Density-matrix conditions for acrolein in the Hubbard model

The molecule is C₃H₄O, with the SMILES C=CC=O. Its four heavy atoms, numbered in that order, have one π orbital each, and the three bonds are 1–2–3–4. The Hamiltonian is H = −t Σ hᵢⱼ + Σ εᵢnᵢ + U Σ nᵢ↑nᵢ↓, where hᵢⱼ = Σσ (c†ᵢσ cⱼσ + h.c.) hops along a bond. Here t = 1 and U = 6, so energies are in units of t. The site energy εᵢ is −1 on oxygen 4, and 0 elsewhere.

We bound E₀, the lowest energy of this finite lattice model with four π electrons and any spin, by minimizing ⟨H⟩ under conditions that every two-electron density matrix obeys. The dual solutions are verified in interval arithmetic.

Bounds are rounded outwards (lower ones down, upper ones up). Gaps, gains and their percentages come from the printed numbers, and those marked ≤ are rounded up.

The Hückel levels are −1.879, −1, 0.347 and 1.532, so four free electrons close a shell below a gap of 1.347. The best determinant found, which breaks spin symmetry with |n↑ − n↓| up to 0.94, gives E₀ ≤ −1.9893 and a numerical eigenvector of spin 0 over 36 determinants gives E₀ ≤ −2.4454, a correlation energy of 0.4561.

Averaged over spin rotations, the one- and two-electron density matrices have 86 distinct entries, which fix ⟨H⟩ and are tied by ⟨Σnᵢ⟩ = 4 and ⟨c†c(Σnᵢ − 4)⟩ = 0. Condition D asks for ⟨A†A⟩ ≥ 0 for every combination A of products cc, which gives blocks of 10 singlet and 6 triplet pairs. Alone, it lets all 6 electron pairs take the ground state of two electrons with the one-body terms divided by 3. That energy is at least −0.9871 for a singlet and −0.9598 for a triplet, so E₀ ≥ 6×(−0.9871) = −5.9226. This puts 2.90 electrons in one orbital.

Q does the same for c†c†, and G for c†c less a constant, with 16 charge and 16 spin operators. T1 and T2 ask for ⟨A†A + AA†⟩ ≥ 0 with A made of ccc or of c†cc, in which three-electron terms cancel; T2 has 64 spin-½ and 24 spin-3/2 operators.

conditions | largest block | seconds | E₀ ≥ | gap/correlation energy
DQ | 10 | 0.06 | −3.040 | 130%
DG | 16 | 0.07 | −2.5436 | 22%
DQG | 16 | 0.09 | −2.5254 | 18%
DQG + T1 | 20 | 0.1 | −2.4468 | 0.31%
DQG + T2 terms within a bond | 22 | 0.1 | −2.5199 | 16%
DQG + T2 terms on any two atoms | 40 | 0.1 | −2.4500 | 1.0%
DQG + T1 + T2 | 64 | 0.3 | −2.4455 | ≤0.03%

The optima found violate the missing conditions by these lowest eigenvalues, for A with a unit vector of coefficients over distinct products of spin orbitals.

optimum | Q (singlet, triplet) | G (charge, spin) | T1 (spin ½, 3/2) | T2 (spin ½, 3/2)
D | −0.93, −0.93 | −1.6, −2.9 | −0.99, −0.99 | −2.9, −2.9
DQ | imposed | −0.36, −0.36 | −0.20, −0.15 | −0.42, −0.35
DG | −0.031, −0.0014 | imposed | −0.057, −0.027 | −0.080, −0.053
DQG | imposed | imposed | −0.034, −0.015 | −0.059, −0.043
DQG + T1 | imposed | imposed | imposed | −0.0044, ≈ 0

A most violated T2 operator at the DQG optimum has 11%, 71% and 18% of its weight on one, two and three atoms. Of the 0.0799 that T1 and T2 gain together, T1 alone brings 98% and T2 within bonds 7%. Taking one block out of DQG lowers its unrounded bound by 0.102 for G's spin block, 0.024 for G's charge block, 0.018 for Q's singlets and 0.012 for D's singlets, and by under 0.001 for D's triplets or Q's triplets. Some of the uncertified optimal moments compare with the trial state's as follows.

moment | DQ | DQG | all five | trial state
⟨n₁⟩ | 0.993 | 0.997 | 0.999 | 0.999
⟨n₂⟩ | 0.997 | 0.995 | 0.997 | 0.997
⟨n₃⟩ | 0.979 | 0.979 | 0.976 | 0.976
⟨n₄⟩ | 1.032 | 1.029 | 1.028 | 1.028
⟨n₁↑n₁↓⟩ | 0.042 | 0.038 | 0.040 | 0.040
⟨n₂↑n₂↓⟩ | 0.043 | 0.054 | 0.057 | 0.057
⟨n₃↑n₃↓⟩ | 0.035 | 0.048 | 0.048 | 0.048
⟨n₄↑n₄↓⟩ | 0.062 | 0.057 | 0.058 | 0.058
⟨h₁₂⟩ | 1.330 | 1.000 | 1.038 | 1.038
⟨h₂₃⟩ | 0.445 | 0.660 | 0.546 | 0.546
⟨h₃₄⟩ | 1.329 | 1.016 | 1.055 | 1.055
⟨S₁·S₂⟩ | −1.031 | −0.588 | −0.609 | −0.609
⟨S₂·S₃⟩ | −0.156 | −0.266 | −0.194 | −0.194
⟨S₃·S₄⟩ | −1.030 | −0.583 | −0.605 | −0.605
natural occupation 1 | 1.701 | 1.661 | 1.643 | 1.643
natural occupation 2 | 1.701 | 1.437 | 1.465 | 1.465
natural occupation 3 | 0.299 | 0.563 | 0.539 | 0.539
natural occupation 4 | 0.299 | 0.338 | 0.353 | 0.353

As the electron number N varies, the first three rungs give these lower bounds.

N | best determinant | trial spin | E₀ ≤ | DQ | DG | DQG | last gap/correlation energy
2 | −2.89289 | 0 | −3.09869 | −3.09871 | −3.09870 | −3.09870 | ≤0.01%
3 | −2.780 | 1/2 | −3.237 | −3.595 | −3.394 | −3.368 | 29%
4 | −1.9893 | 0 | −2.4454 | −3.040 | −2.5436 | −2.5254 | 18%
5 | 2.697 | 1/2 | 2.281 | 1.879 | 1.053 | 2.134 | 35%
6 | 8.06728 | 0 | 7.76836 | 7.76835 | 6.367 | 7.76835 | ≤0.01%